Three electrons in a triple well, in one dimension

Three electrons (ħ = m = 1) move in the continuum on the whole line, in the potential v(x) = −5/cosh²(x + 2.75) − 5/cosh²(x + 0.25) − 5.5/cosh²(x − 2.75). They have the softened Coulomb repulsion w(r) = 1/√(r² + 0.0625). E is the lowest doublet, and E′ the lowest quartet.

Bounds, including those on v, orbital energies and Onsager's cost, are rounded outwards (lower ones down, upper ones up). Gaps come from the printed numbers.

Cutting the line at ±6 with Neumann conditions can only lower E, and v ≥ −0.034 outside. With one, two or three electrons out there, their repulsion dropped and the rest bounded as below, the energy is at least −7.911 − 0.034 = −7.945, −4.155 − 2 × 0.034 = −4.223 or −3 × 0.034 = −0.102. So a lower bound for |x| < 6 holds on the whole line, up to −7.945.

Inside the cuts, orbitals 1 to 4 have energies of at least −4.155, −4.019, −3.798, −2.246. Dropping w gives E ≥ −2 × 4.155 − 4.019 = −12.329.

Onsager: w is positive definite, so the three electrons with countercharges 0.6, 0.6 and 0.7 at −2.75, −0.25 and 2.75 have energy ≥ 0, self-terms included. In place of their repulsion, v gains 0.6w(|x + 2.75|) + 0.6w(|x + 0.25|) + 0.7w(|x − 2.75|), at a cost of ½(3 + 0.6² + 0.6² + 0.7²)w(0) + 0.36w(2.5) + 0.42w(3) + 0.42w(5.5) ≤ 8.780. The new levels inside the cuts give E ≥ −2 × 2.232 − 2.133 − 8.780 = −15.377, worse than dropping w.

A preliminary trial state gives E ≤ −10.99. Bazley's inequality w ≥ P[P(w + c)⁻¹P]⁻¹P − c holds for any projection P and shift c > 0. If P keeps the orbital products with energy under the cutoff −10.99 + 3c, all others stay at or above −10.99, and a finite matrix gives the bound. Projected singly, the pairs in the orbitals (1,1,2), even or odd under exchange, would trade means for harmonic means:
pair | number | ⟨w⟩ | 1/⟨1/(w + 0.2)⟩ − 0.2
(1,1) even | 1 | 2.099 | 1.524
(1,2) odd | 1.5 | 0.347 − 0.054 ≈ 0.293 | 0.274
(1,2) even | 0.5 | 0.347 + 0.054 ≈ 0.401 | 0.294
First order is about −12.329 + 2.099 + 1.5 × 0.293 + 0.5 × 0.401 ≈ −9.590. The cutoff −10.39 keeps eleven doublets and gives −11.016. The best trial state's main configurations in the first eight orbitals have these uncertified weights.
orbitals | energy | in that matrix's lowest state | in the best trial state
(1,2,2) | −4.155 − 2 × 4.019 = −12.193 | 0.5648 | 0.5532
(1,3,3) | −4.155 − 2 × 3.798 = −11.751 | 0.2944 | 0.3058
(1,2,3) | −4.155 − 4.019 − 3.798 = −11.972 | 0.1077 | 0.1053
(1,1,2) | −2 × 4.155 − 4.019 = −12.329 | 0.0126 | 0.0110
(1,2,4) | −4.155 − 4.019 − 2.246 = −10.420 | 0.0057 | 0.0071
(1,1,3) | −2 × 4.155 − 3.798 = −12.108 | 0.0063 | 0.0056
(2,3,3) | −4.019 − 2 × 3.798 = −11.615 | 0.0040 | 0.0038
all others | – | 0.0045 | 0.0082

Rayleigh–Ritz with walls at ±6 gives upper bounds, and gaps are relative to w's effect, 1.34.
c | cutoff | Neumann states | lower | upper | gap | time
0.2 | −10.39 | 11 | −11.016 | −10.980 | 2.7% | 40 ms
0.7 | −8.89 | 35 | −10.9985 | −10.9901 | 0.63% | 50 ms
1.5 | −6.49 | 116 | −10.9949 | −10.9932 | 0.13% | 70 ms
3 | −1.99 | 463 | −10.99415 | −10.99352 | 0.047% | 0.18 s
5 | 4.01 | 1245 | −10.99388 | −10.99362 | 0.019% | 1.1 s
With fewer states, Neumann cuts at ±3 give −11.853 inside but only −15.603 outside, and walls there give −8.380. Neumann cuts at ±4 give −11.124 inside and −9.551 outside, and walls there give −10.880. Altogether −10.99388 ≤ E ≤ −10.99362.

The same method encloses the other state.
state | bound without w (inside the cuts) | main orbitals and weight | lower | upper | minus E
lowest quartet | −11.972 | (1,2,3), 99% | −10.972560 | −10.972507 | [0.021060, 0.021373]

Other repulsions give:
w | E | E′ − E
0.1/√(r² + 0.0625) | [−12.0616, −12.0604] | [0.19101, 0.19223]
0.25/√(r² + 0.0625) | [−11.81058, −11.80967] | [0.09164, 0.09258]
0.5/√(r² + 0.0625) | [−11.51765, −11.51668] | [0.04910, 0.05013]
1.5/√(r² + 0.0625) | [−10.49563, −10.49528] | [0.01091, 0.01140]